Ground state of 34 particles with the logarithmic repulsion −ln r in a 2D harmonic trap

34 identical classical particles move in 2 dimensions, each with the energy U = ρ²/2 at distance ρ from the centre. Each of the 561 pairs adds v = −ln r, with r the straight-line distance. Enclose the lowest energy E₀ over all configurations.

Bounds are rounded outwards (lower ones down, upper ones up). Gaps come from the printed bounds.

The tangent in r² at r = 5.84 gives v ≥ −1.2648 − 0.014661r² (rounded outwards). As Σ_pairs r² ≤ 34 Σρ², each particle is left with U − 0.498474ρ² ≥ 0, and E₀ ≥ −710. A regular 34-gon at ρ = 4.06 has the distances 0.749, 1.492, 2.222, 2.933, 3.619, 4.275, 4.893, 5.47, 6.001, 6.48, 6.904, 7.269, 7.572, 7.81, 7.982, 8.085, 8.12. Unrounded, they give v = 0.2887, −0.4001, −0.7985, −1.076, −1.286, −1.453, −1.588, −1.699, −1.792, −1.869, −1.932, −1.984, −2.024, −2.055, −2.077, −2.090, −2.094, with U = 8.2418, so E₀ ≤ −565.7.

The best of 600 numerical descents (one mirror line), with its particles grouped by ρ, and with distances and energies from the unrounded positions:
particles | ρ | azimuths φ (°) | nearest r | ΣU | Σv within
1 | 0.001 | 180 | 1.734 | 6×10⁻⁷ | 0
5 | 1.73 to 1.77 | 35 107 180 253 325 | 1.71 to 1.73 | 7.693 | −9.642
11 | 3.17 to 3.48 | 0 33 66 98 132 163 197 228 262 294 327 | 1.71 to 1.79 | 60.490 | −79.154
17 | 4.96 to 5.03 | 0 21 43 64 84 107 127 148 170 190 212 233 253 276 296 317 339 | 1.73 to 1.8 | 212.316 | −242.894
Pairs between rows add −2.810 (1 with 2), −13.173 (1 with 3), −27.353 (1 with 4), −65.942 (2 with 3), −136.767 (2 with 4), −300.924 (3 with 4). The total, verified and rounded up, gives E₀ ≤ −598.15.

Let K(x, x′) = Σ_m K_m(ρ, ρ′) cos m(φ − φ′). If each K_m is a positive semidefinite form in a few functions of ρ, then Σ_ij K, with i = j included, is a sum of squares. Subtracting it and sharing the one-body terms among the pairs gives E₀ ≥ 561 min [v − 2K(x, x′) + W(x) + W(x′)] with W = [U − K(x, x)]/33. With functions adapted to the trial configuration above, a semidefinite program picks K at sampled positions, and the minimum is then bounded rigorously on small cells, and far out by the growth of U. Its dual, the relaxed optimum, is a pair distribution that no configuration need have. The table gives its (uncertified) particle count and mean ρ in zones cut midway between the rows above. Gaps are relative to 34a|v′(a)| = 34.0, with a = 1.75 the median nearest distance.
functions for m = 0, 1, … | relaxed optimum | lower bound | gap | seconds
4 2 2 2 1 1 | 0.02 at 0.29, 8.51 at 1.66, 8.05 at 3.7, 17.42 at 5.08 | −612.6 | 43% | 5.1
5 3 3 3 2 2 1 1 1 | 0.99 at 0.49, 4.36 at 1.92, 10.07 at 2.99, 18.58 at 4.96 | −602.53 | 13% | 5.0
7 5 5 4 4 3 3 2 2 2 1 1 1 1 | 0.84 at 0.62, 4.69 at 1.74, 11.23 at 3.3, 17.24 at 4.92 | −598.80 | 1.9% | 7.3
9 8 7 6 6 6 5 5 4 4 3 3 3 2 2 2 1 1 1 1 | 0.9 at 0.32, 5.18 at 1.76, 10.87 at 3.32, 17.05 at 4.99 | −598.31 | 0.47% | 13
11 9 9 8 8 8 7 7 6 6 5 5 4 4 4 3 3 3 2 2 2 1 1 1 1 | 0.78 at 0.12, 5.31 at 1.74, 11.07 at 3.34, 16.84 at 5 | −598.28 | 0.38% | 32

A harmonic costs nothing on a thin ring where its own sum vanishes. On the trial's largest row, the unrounded angles give Σ_ij cos m(φ − φ′) = 0.002, 4×10⁻⁸, 4×10⁻⁶, 0.0005, 0.06, 0.23, 3×10⁻⁵, 5×10⁻⁶, 4×10⁻⁷, 0.0004, 0.74, 0.26, 0.01, 0.0002 for m = 1 to 14. Most of the best kernel's gap of 0.13 is lost in passing from sampled positions to whole cells.

The number n of particles with ρ < 0.875 is 1 in the trial and 0.78 in the best kernel's relaxed optimum. Once n is fixed, pairs with two, one or no particles there can have separate minima. For n = 1 a new kernel gives 33 × (−1.06606) + 528 × (−1.06647) ≥ −598.28. One more kernel is made for n = 0 and one for n = 2 to 34 together (92 s in all), and each n takes the best bound from any kernel, the earlier ones included:
n | E, at least
0 | −598.27
1 | −598.28
2 | −598.22
3 | −598.13
4 to 34 | −598.01
Bounds above −598.15 rule out all but n = 0 to 2 for a ground state. In all, −598.28 ≤ E₀ ≤ −598.15, a gap of 0.38% against the tangent's 329%.